Lower bounds from smaller clusters, for an exciton on a neutral donor with hole mass 50 and electron mass 1

Four point charges move in continuous three-dimensional space, with H = Σ pᵢ²/2mᵢ + Σᵢ<ⱼ qᵢqⱼ/rᵢⱼ and ħ = 1. Particles 1 to 4 have charges +1, +1, −1, −1 and masses ∞, 50, 1, 1. E is the bottom of the spectrum, with identical particles symmetric in space. Labels such as 13 name groups of particles. Bound E by splitting H.

Bounds are rounded outwards (lower ones down, upper ones up). Gaps, and percentages of them, come from the printed numbers.

If H is split into pieces, E is at least the sum of their ground energies. An attraction −g/r with kinetic energy νk²/2, where the momentum k is conjugate to the separation, has the ground energy −g²/(2ν). An isolated pair has ν = 1/mᵢ + 1/mⱼ:
attracting pairs | g | ν | energy alone
13, 14 | 1 | 1 | −0.5
23, 24 | 1 | 1.02 | −0.4902

Drop the repulsions (12, 34) and divide each particle's kinetic energy equally among its attractions. Rounded down, the pairs get ν₁₃ = ν₁₄ = 0.5; ν₂₃ = ν₂₄ = 0.51, so E ≥ −½[2 × 1/0.5 + 2 × 1/0.51] ≥ −3.9608. Tuning the shares was found to gain under 1%.

Any combination Σcₙpₙ with cⱼ − cᵢ = 1 (and c₁ = 0) is conjugate to the separation of i and j. A semidefinite program picks
k₁₃ = 0.0856p₂ + p₃ + 0.0403p₄, ν₁₃ = 0.55
k₁₄ = 0.0856p₂ + 0.0403p₃ + p₄, ν₁₄ = 0.55
k₂₃ = −0.1035p₂ + 0.8965p₃ − 0.0445p₄, ν₂₃ = 0.556
k₂₄ = −0.1035p₂ − 0.0445p₃ + 0.8965p₄, ν₂₄ = 0.556
To three decimals, Σνk² is 0.02p₂² + 0.999p₃² + 0.999p₄², and twice the kinetic energy is 0.02p₂² + p₃² + p₄². Unrounded, the latter minus the former is positive semidefinite. So E ≥ −½[2 × 1/0.55 + 2 × 1/0.556] ≥ −3.6168.

A triple can also keep part of a repulsion. Each takes a positive part of the kinetic form, which fixes its three ν (rounded here, with their shares of the isolated values; the rest of each is spent in triples that lack that pair). Its energy is at least inf (hφ)/φ for its Hamiltonian h and any φ > 0 (Barta). Here log φ is a polynomial of 255 terms in compactified distances, and Bernstein expansions verify the infimum. With optimized shares:
134: potential −0.46/r₁₃ − 0.46/r₁₄ + 0.5/r₃₄, with ν₁₃ = 0.2833 (28%), ν₁₄ = 0.2833 (28%), ν₃₄ = 0.4901 (25%). Its pair 13 alone would have −0.3735, and the triple is above −0.37765.
234: potential −0.46/r₂₃ − 0.46/r₂₄ + 0.5/r₃₄, with ν₂₃ = 0.2846 (28%), ν₂₄ = 0.2846 (28%), ν₃₄ = 0.3396 (17%). Its pair 23 alone would have −0.3717, and the triple is above −0.37599.
123 (and likewise 124): potential −0.54/r₁₃ − 0.54/r₂₃ + 0.5/r₁₂, with ν₁₃ = 0.5143 (51%), ν₂₃ = 0.5151 (51%), ν₁₂ < 0.0001. Its pair 13 alone would have −0.2835, and the triple is above −0.36442.
So E ≥ −0.37765 − 0.37599 − 2 × 0.36442 ≥ −1.4825.

Alternatively, keep all six forces. At each distance R of its nuclei, a hydrogen molecule's electrons lie above the clamped curve W(R), which includes 1/R and is bounded below separately. Let −ε(s) be the resulting lower bound on the nuclear motion sk²/2 + W, so that ε(0) = 1.1746. Let 3 and 4 play the molecule's electrons, with an inverse mass of at least a = 1, and keep only the relative motion of 1 and 2, whose inverse masses, rounded down, add up to ν = 0.02. Scaling gives s = ν/a ≥ 0.02, and E ≥ −ε/a = −1.1338/1 ≥ −1.1338.

From above, 200 correlated Gaussians give E ≤ −1.1245, in ball arithmetic. Relative to that energy:
pieces | E ≥ | gap | seconds
pairs, equal shares | −3.9608 | 252% | –
pairs, mixed momenta | −3.6168 | 222% | 0.02
triples | −1.4825 | 32% | 52
one hydrogen molecule | −1.1338 | 0.83% | –
Thus −1.1338 ≤ E ≤ −1.1245, from the row for one hydrogen molecule. Triples close 86% of the gap that pairs leave.

The rest is uncertified. The triples' own trial energies add up to −1.4622, so up to about 5.7% of their gap comes from bounding them, and the rest from the splitting. With the repulsions dropped, the best triples would give about −3.48. In the Gaussian state the repulsion is 0.652 (12) and 0.551 (34), or 48% of the pairs' gap of 2.4923. Each triple's mean in that state exceeds its bound. The last column is the loss, relative to |E|, of the best splitting without that triple and its copies.
triple | mean | excess, over all copies | loss without it
134 | −0.24036 | 0.13729 | 19%
234 | −0.23263 | 0.14336 | 18%
123 (×2) | −0.32579 | 0.07726 | 102%

The relaxations' optimal ⟨1/r⟩, beside the Gaussian state's:
pairs | coupling | pairs' optimum | triples' optimum | Gaussians
12 | +1 | dropped | 0.55 | 0.652
13, 14 | −1 | 1.82 | 0.92 | 0.870
23, 24 | −1 | 1.80 | 0.91 | 0.856
34 | +1 | dropped | 0.20 | 0.551